Temple's inequality for atoms coupled to cavities on a pentagonal bipyramid

The bonds ⟨ij⟩ are 1–2, 1–5, 1–6, 1–7, 2–3, 2–6, 2–7, 3–4, 3–6, 3–7, 4–5, 4–6, 4–7, 5–6, 5–7. N bosonic excitations hop by −Σ t(bᵢ†bⱼ + bⱼ†bᵢ). On sites 1, 2, 3, 4 and 5 a two-level atom holds at most one, at energy δ, and elsewhere a cavity holds any number, at energy 0. Enclose the lowest eigenvalue E₀ for
  (a) N = 2; t = 2; δ = 1
  (b) N = 2; t = 1; δ = −4
  (c) N = 2; t = 2 on 1–2, 1–5, 2–3, 3–4, 4–5 and 1 elsewhere; δ = 4

Bounds on energies and overlaps are rounded outwards (lower ones down, upper ones up). Percentages come from the rounded numbers as printed.

(a) Use the symmetric wavefunction ψ of the N positions, labelled by the sites' occupations. A hop from a site with n bosons then carries a factor n. No off-diagonal element is positive, so by Perron–Frobenius some ground state is nonnegative and has every symmetry. Up to the site permutations (1 2 3 4 5), (6 7) and (1 2)(3 5), the amplitudes (with their weights) are ψ₁ on 1100000 (10), ψ₂ on 1010000 (10), ψ₃ on 1000010 (20), ψ₄ on 0000020 (2), ψ₅ on 0000011 (2). The weight w counts the configurations that share an amplitude, times N!/Π nᵢ!. H is symmetric for the squared norm Σ wψ², and ⟨H⟩ = Σ wψ(Hψ)/Σ wψ². On the amplitudes, H acts as
  (Hψ)₁ = 2ψ₁ − 4ψ₂ − 8ψ₃
  (Hψ)₂ = −4ψ₁ − 2ψ₂ − 8ψ₃
  (Hψ)₃ = −4ψ₁ − 4ψ₂ − 3ψ₃ − 2ψ₄ − 2ψ₅
  (Hψ)₄ = −20ψ₃
  (Hψ)₅ = −20ψ₃

Delete row and column 3. What is left maps (2, 3, 1, 1) to (−8, −14, 0, 0), so none of its levels is below the smallest entry-by-entry ratio of the second vector to the first (Barta). By interlacing, the second level of these equations is at least β = −14/3. Then ⟨(H − E₀)(H − β)⟩ ≥ 0 gives E₀ ≥ ⟨H⟩ − σ²/(β − ⟨H⟩), for a state of variance σ² with ⟨H⟩ < β (Temple), while E₀ ≤ ⟨H⟩.

ψ = (2, 2, 3, 4, 4) has Hψ = (−28, −36, −41, −60, −60), and
  ⟨ψ|ψ⟩ = 40 + 40 + 180 + 32 + 32 = 324
  ⟨ψ|Hψ⟩ = −560 − 720 − 2460 − 480 − 480 = −4700
  ⟨Hψ|Hψ⟩ = 7840 + 12960 + 33620 + 7200 + 7200 = 68820
So ⟨H⟩ = −4700/324 = −1175/81 ≤ −14.5061 and σ² = 68820/324 − (4700/324)² ≈ 1.9784. In terms of the three sums, Temple's bound is (β⟨ψ|Hψ⟩ − ⟨Hψ|Hψ⟩)/(β⟨ψ|ψ⟩ − ⟨ψ|Hψ⟩), so E₀ ≥ [−(14/3)·(−4700) − 68820]/[−(14/3)·324 + 4700] ≥ −14.7073.

ψ = (4, 5, 6, 8, 8) has Hψ = (−60, −74, −86, −120, −120), and
  ⟨ψ|ψ⟩ = 160 + 250 + 720 + 128 + 128 = 1386
  ⟨ψ|Hψ⟩ = −2400 − 3700 − 10320 − 1920 − 1920 = −20260
  ⟨Hψ|Hψ⟩ = 36000 + 54760 + 147920 + 28800 + 28800 = 296280
So ⟨H⟩ = −20260/1386 ≤ −14.6176 and σ² = 296280/1386 − (20260/1386)² ≈ 0.0919. Then E₀ ≥ [−(14/3)·(−20260) − 296280]/[−(14/3)·1386 + 20260] ≥ −14.6269. This state's squared overlap with the ground state is at least (β − ⟨H⟩)/(β − E₀) (Eckart), and so by the lower bound at least 0.999.

Hence −14.6269 ≤ E₀ ≤ −14.6176, a gap of 0.064% of the trial energy's depth below the best unsymmetrized configuration (at 0). Numerically (uncertified) E₀ ≈ −14.62139, so the lower bound has 59% of the slack.

(b) Now
  (Hψ)₁ = −8ψ₁ − 2ψ₂ − 4ψ₃
  (Hψ)₂ = −2ψ₁ − 10ψ₂ − 4ψ₃
  (Hψ)₃ = −2ψ₁ − 2ψ₂ − 6ψ₃ − ψ₄ − ψ₅
  (Hψ)₄ = −10ψ₃
  (Hψ)₅ = −10ψ₃

Delete row and column 2. What is left maps (3, 2, 2, 2) to (−32, −22, −20, −20), so β = −11.

ψ = (3, 4, 2, 1, 1) has Hψ = (−40, −54, −28, −20, −20), and
  ⟨ψ|ψ⟩ = 90 + 160 + 80 + 2 + 2 = 334
  ⟨ψ|Hψ⟩ = −1200 − 2160 − 1120 − 40 − 40 = −4560
  ⟨Hψ|Hψ⟩ = 16000 + 29160 + 15680 + 800 + 800 = 62440
So ⟨H⟩ = −4560/334 = −2280/167 ≤ −13.6526 and σ² = 62440/334 − (4560/334)² ≈ 0.5500. Then E₀ ≥ [−11·(−4560) − 62440]/[−11·334 + 4560] = −6140/443 ≥ −13.8601.

ψ = (12, 16, 9, 7, 7) has Hψ = (−164, −220, −124, −90, −90), and
  ⟨ψ|ψ⟩ = 1440 + 2560 + 1620 + 98 + 98 = 5816
  ⟨ψ|Hψ⟩ = −19680 − 35200 − 22320 − 1260 − 1260 = −79720
  ⟨Hψ|Hψ⟩ = 268960 + 484000 + 307520 + 16200 + 16200 = 1092880
So ⟨H⟩ = −79720/5816 = −9965/727 ≤ −13.7070 and σ² = 1092880/5816 − (79720/5816)² ≈ 0.0270. Then E₀ ≥ [−11·(−79720) − 1092880]/[−11·5816 + 79720] ≥ −13.7170. This state's squared overlap with the ground state is at least 0.996.

Hence −13.7170 ≤ E₀ ≤ −13.7070, a gap of 0.18% of the trial energy's depth below the best unsymmetrized configuration (at −8). Numerically E₀ ≈ −13.70901, so the lower bound has 80% of the slack.

(c) Now
  (Hψ)₁ = 8ψ₁ − 4ψ₂ − 4ψ₃
  (Hψ)₂ = −4ψ₁ + 4ψ₂ − 4ψ₃
  (Hψ)₃ = −2ψ₁ − 2ψ₂ − ψ₄ − ψ₅
  (Hψ)₄ = −10ψ₃
  (Hψ)₅ = −10ψ₃

Delete row and column 3. What is left maps (2, 3, 1, 1) to (4, 4, 0, 0), so β = 0.

ψ = (1, 1, 2, 4, 4) has Hψ = (−4, −8, −12, −20, −20), and
  ⟨ψ|ψ⟩ = 10 + 10 + 80 + 32 + 32 = 164
  ⟨ψ|Hψ⟩ = −40 − 80 − 480 − 160 − 160 = −920
  ⟨Hψ|Hψ⟩ = 160 + 640 + 2880 + 800 + 800 = 5280
So ⟨H⟩ = −920/164 = −230/41 ≤ −5.6097 and σ² = 5280/164 − (920/164)² ≈ 0.7258. Then E₀ ≥ [−5280]/[920] = −132/23 ≥ −5.7392.

ψ = (4, 5, 8, 14, 14) has Hψ = (−20, −28, −46, −80, −80), and
  ⟨ψ|ψ⟩ = 160 + 250 + 1280 + 392 + 392 = 2474
  ⟨ψ|Hψ⟩ = −800 − 1400 − 7360 − 2240 − 2240 = −14040
  ⟨Hψ|Hψ⟩ = 4000 + 7840 + 42320 + 12800 + 12800 = 79760
So ⟨H⟩ = −14040/2474 = −7020/1237 ≤ −5.6750 and σ² = 79760/2474 − (14040/2474)² ≈ 0.0334. Then E₀ ≥ [−79760]/[14040] = −1994/351 ≥ −5.6810. This state's squared overlap with the ground state is at least 0.998.

Hence −5.6810 ≤ E₀ ≤ −5.6750, a gap of 0.11% of the trial energy's depth below the best unsymmetrized configuration (at 0). Numerically E₀ ≈ −5.67793, so the lower bound has 51% of the slack.